A particle in a wavy disc with the harmonics 2, 3 and 4

A hard wall follows (ρ cos t, ρ sin t), with ρ = 1 + 0.1 cos 2t + 0.05 cos 3t + 0.1 cos 4t. Bound the lowest eigenvalue λ of the continuum −∇² inside.

Bounds, including those on the sums u and v, are rounded outwards (lower ones down, upper ones up). Percentages come from the printed bounds.

The area is 1.01125π, so Faber–Krahn gives λ ≥ 5.718. In polar coordinates, these two sums solve −∇²ψ = k²ψ exactly, for k = 2.42 and 2.52:

u = J₀(2.42r) − 0.04 J₁(2.42r) cos θ + 0.2 J₂(2.42r) cos 2θ + 0.31 J₃(2.42r) cos 3θ + 1.9 J₄(2.42r) cos 4θ − 1.1 J₅(2.42r) cos 5θ − 9.8 J₆(2.42r) cos 6θ
v = J₀(2.52r) − 0.08 J₁(2.52r) cos θ + 0.26 J₂(2.52r) cos 2θ + 0.32 J₃(2.52r) cos 3θ + 1.6 J₄(2.52r) cos 4θ − J₅(2.52r) cos 5θ − 7.4 J₆(2.52r) cos 6θ

Along the part of the wall that symmetry doesn't repeat, with each term rounded to four decimals and left out if that gives zero:

t | r | u on the wall | v on the wall
0° | 1.250 | −0.2684 − 0.0132 + 0.0973 + 0.0972 + 0.2572 − 0.0490 − 0.1167 = 0.0044 | −0.3066 − 0.0225 + 0.1262 + 0.1072 + 0.2442 − 0.0527 − 0.1092 = −0.0134
15° | 1.172 | −0.1996 − 0.0154 + 0.0831 + 0.0612 + 0.1055 − 0.0096 = 0.0252 | −0.2438 − 0.0275 + 0.1092 + 0.0680 + 0.1007 − 0.0104 = −0.0038
30° | 1.000 | −0.0079 − 0.0179 + 0.0434 − 0.0628 + 0.0161 + 0.0346 = 0.0055 | −0.0583 − 0.0341 + 0.0583 − 0.0606 + 0.0175 + 0.0327 = −0.0445
45° | 0.865 | 0.1709 − 0.0161 − 0.0316 − 0.0759 + 0.0068 = 0.0541 | 0.1221 − 0.0316 − 0.0359 − 0.0737 + 0.0074 = −0.0117
60° | 0.850 | 0.1911 − 0.0114 − 0.0365 − 0.0428 − 0.0357 − 0.0044 − 0.0138 = 0.0465 | 0.1428 − 0.0225 − 0.0498 − 0.0488 − 0.0347 − 0.0048 − 0.0131 = −0.0309
75° | 0.928 | 0.0850 − 0.0057 − 0.0700 − 0.0373 + 0.0486 − 0.0128 = 0.0078 | 0.0348 − 0.0110 − 0.0947 − 0.0423 + 0.0471 − 0.0140 = −0.0801
90° | 1.000 | −0.0079 − 0.0868 + 0.1257 + 0.0346 = 0.0656 | −0.0583 − 0.1167 + 0.1212 + 0.0327 = −0.0211
105° | 0.999 | −0.0063 + 0.0053 − 0.0751 + 0.0441 + 0.0626 + 0.0178 = 0.0484 | −0.0567 + 0.0102 − 0.1010 + 0.0497 + 0.0604 + 0.0194 = −0.0180
120° | 0.950 | 0.0561 + 0.0108 − 0.0414 + 0.0557 − 0.0527 + 0.0074 − 0.0259 = 0.0100 | 0.0056 + 0.0209 − 0.0559 + 0.0630 − 0.0510 + 0.0080 − 0.0246 = −0.0340
135° | 0.935 | 0.0753 + 0.0154 + 0.0380 − 0.1000 − 0.0097 = 0.0190 | 0.0250 + 0.0299 + 0.0431 − 0.0968 − 0.0106 = −0.0094
150° | 1.000 | −0.0079 + 0.0179 + 0.0434 − 0.0628 − 0.0161 + 0.0346 = 0.0091 | −0.0583 + 0.0341 + 0.0583 − 0.0606 − 0.0175 + 0.0327 = −0.0113
165° | 1.101 | −0.1268 + 0.0175 + 0.0807 − 0.0543 + 0.0865 + 0.0074 = 0.0110 | −0.1748 + 0.0323 + 0.1072 − 0.0607 + 0.0830 + 0.0080 = −0.0050
180° | 1.150 | −0.1780 + 0.0166 + 0.0953 − 0.0836 + 0.1988 + 0.0344 − 0.0746 = 0.0089 | −0.2236 + 0.0301 + 0.1256 − 0.0930 + 0.1900 + 0.0372 − 0.0701 = −0.0038

A fine grid with a bound on the second derivative proves u ≥ 0.0042 and v ≤ −0.0012 on the whole wall. As v(0) = 1, a nodal domain of v lies inside, so λ ≤ 2.52² = 6.3504. If u were negative somewhere inside, that nodal domain would have the level 2.42², and so by Faber–Krahn an area of at least 0.9874π. For r ≤ 0.2, |Jₘ(x)| ≤ (x/2)ᵐ/m! gives u ≥ J₀(0.484) − 0.017 > 0. The remaining area 0.97125π is too small. So u is positive, and by Barta λ ≥ 2.42² = 5.8564. Linear programs for the coefficients, which must leave a margin for the gaps in the grid, give:

highest order | lower | upper | gap/upper | time
0 | 3.70 | 8.19 | 55% | 0.1 s
1 | 4.00 | 7.41 | 46% | 0.2 s
2 | 4.81 | 7.25 | 34% | 0.3 s
4 | 5.75 | 6.52 | 12% | 0.4 s
7 | 5.92 | 6.30 | 6.0% | 0.6 s
11 | 6.04 | 6.18 | 2.3% | 1.0 s
17 | 6.084 | 6.136 | 0.85% | 1.7 s

The best lower bound, 6.084, beats Faber–Krahn by 6.4%.